Positive kernels for the spin-1 chain with Heisenberg couplings 1/r³

Each site n ∈ ℤ has a spin Sₙ of length 1 (ħ = 1), and

H = Σₙ Σᵣ J(r) Sₙ·Sₙ₊ᵣ,

with J(r) = 1/r³ for every r ≥ 1. Bound the ground-state energy per site, e, with no cut-off on the range.

Bounds are rounded outwards (lower ones down, upper ones up), and each term of a lower bound, such as the self-energy, is rounded down. Gaps and percentages come from the printed numbers.

For a block of ℓ adjacent spins with total spin T, let Q(ℓ) = T² ≥ 0. Summed over positions, it holds each pair at distance r < ℓ with weight 2(ℓ − r), and each Sₙ² with weight ℓ. Since J = 1, 1/8, 1/27, 1/64, 1/125, 1/216, … is convex, the numbers a(ℓ) = [J(ℓ − 1) − 2J(ℓ) + J(ℓ + 1)]/2 are positive: a(4) ≈ 0.00689, a(5) ≈ 0.00213, a(6) ≈ 0.000828, a(7) ≈ 0.000376, …. Per site, the sum of a(ℓ)Q(ℓ) over ℓ ≥ 4 is ½G(0) Sₙ² + Σᵣ G(r) Sₙ·Sₙ₊ᵣ, where G equals J for r ≥ 3 and continues inwards along a straight line, G(2) = 101/1728, G(1) = 23/288 and G(0) = 175/1728. G is called a positive kernel because this operator is nonnegative.

Taking that operator out of H leaves J − G = 265/288 at r = 1 and 115/1728 at r = 2, and the self-energy −(175/3456) Sₙ² = −175/1728. Apart from that constant, this is the sum of the translates of

K = (265/576) (S₁·S₂ + S₂·S₃) + (115/1728) S₁·S₃,

and so at least K's lowest level per site. The sectors of K begin at −1705/1728 ≈ −0.987 for total spin 0 (1 multiplet), −1135/864 ≈ −1.3137 for 1 (3), −85/216 ≈ −0.394 for 2 (2) and 1705/1728 ≈ 0.987 for 3 (1). So e ≥ −1.3137 − 0.1013 = −1.415.

A matrix-product state of bond dimension 24, with blocks of over 49 spins bounded piecewise by Cauchy–Schwarz, gives e ≤ −1.325. It has ⟨Q(4)⟩ = 1.43, ⟨Q(5)⟩ = 1.73, ⟨Q(6)⟩ = 1.52, ⟨Q(7)⟩ = 1.68 and ⟨Q(12)⟩ = 1.60. Its Σ a(ℓ)⟨Q(ℓ)⟩ over 4 ≤ ℓ ≤ 49 is 0.016, which is 18% of the gap from −1.325 down to −1.415.

Using only blocks with ℓ ≥ 6 gives G(0), …, G(4) ≈ 0.0249, 0.0215, 0.0181, 0.0147, 0.01137, so J − G ≈ 0.9785, 0.1069, 0.0223, 0.0043. Sharing each remaining term unevenly among its copies on five spins gives

K = 0.15 S₁·S₂ + 0.33925 S₂·S₃ + 0.33925 S₃·S₄ + 0.15 S₄·S₅ + 0.1069 S₂·S₄ + 0.01115 S₁·S₄ + 0.01115 S₂·S₅ + 0.0043 S₁·S₅.

The lowest sectors of K begin at −1.258 for total spin 0, −1.330105 for 1, −1.076 for 2 and −0.716 for 3. So e ≥ −1.3302 − 0.0249 (self-energy) − 0.0002 (rounding of the couplings) = −1.3553.

Below, couplings that fit in a cluster are bounded by minimizing over density matrices with equal left and right marginals. The longer ones are each set to their least value, −2 J(r), or absorbed in a kernel that equals J at those distances. It is the straight line, or an optimized one that may hold any squares of weighted sums of 25 adjacent spins. A gap is the distance to −1.325 as a fraction of |e| ≈ 1.325.

spins | ΣJ beyond the cluster | bond by bond | gap | straight line | gap | optimized | gap | its time
3 | 0.077 | −1.530 | 15% | −1.415 | 6.8% | −1.409 | 6.3% | 0.08 s
4 | 0.040 | −1.511 | 14% | −1.415 | 6.8% | −1.409 | 6.3% | 0.1 s
5 | 0.024 | −1.397 | 5.4% | −1.355 | 2.3% | −1.353 | 2.1% | 0.1 s
6 | 0.016 | −1.392 | 5.1% | −1.355 | 2.3% | −1.353 | 2.1% | 0.3 s
7 | 0.012 | −1.359 | 2.6% | −1.338 | 0.98% | −1.337 | 0.91% | 4 s

Altogether −1.337 ≤ e ≤ −1.325. The lower bound comes from the table's optimized entry for seven spins, by a separate certificate that is not printed. On seven spins the optimized kernel leaves a gap of 0.012, 2.8 times smaller than the 0.034 from bounding far bonds one by one. The kernels there, and the uncertified means of Sₙ·Sₙ₊ᵣ, are:

r | J | straight-line G | optimized G | mean with the optimized G | in the trial state
0 | – | 0.0097 | 0.0101 | – | –
1 | 1.0 | 0.0087 | 0.0097 | −1.416 | −1.400
2 | 0.13 | 0.0077 | 0.0088 | 0.777 | 0.709
3 | 0.037 | 0.0068 | 0.0078 | −0.650 | −0.503
4 | 0.016 | 0.0058 | 0.0066 | 0.576 | 0.343
5 | 0.0080 | 0.0048 | 0.0053 | −0.650 | −0.255
6 | 0.0046 | 0.0039 | 0.0041 | 0.777 | 0.186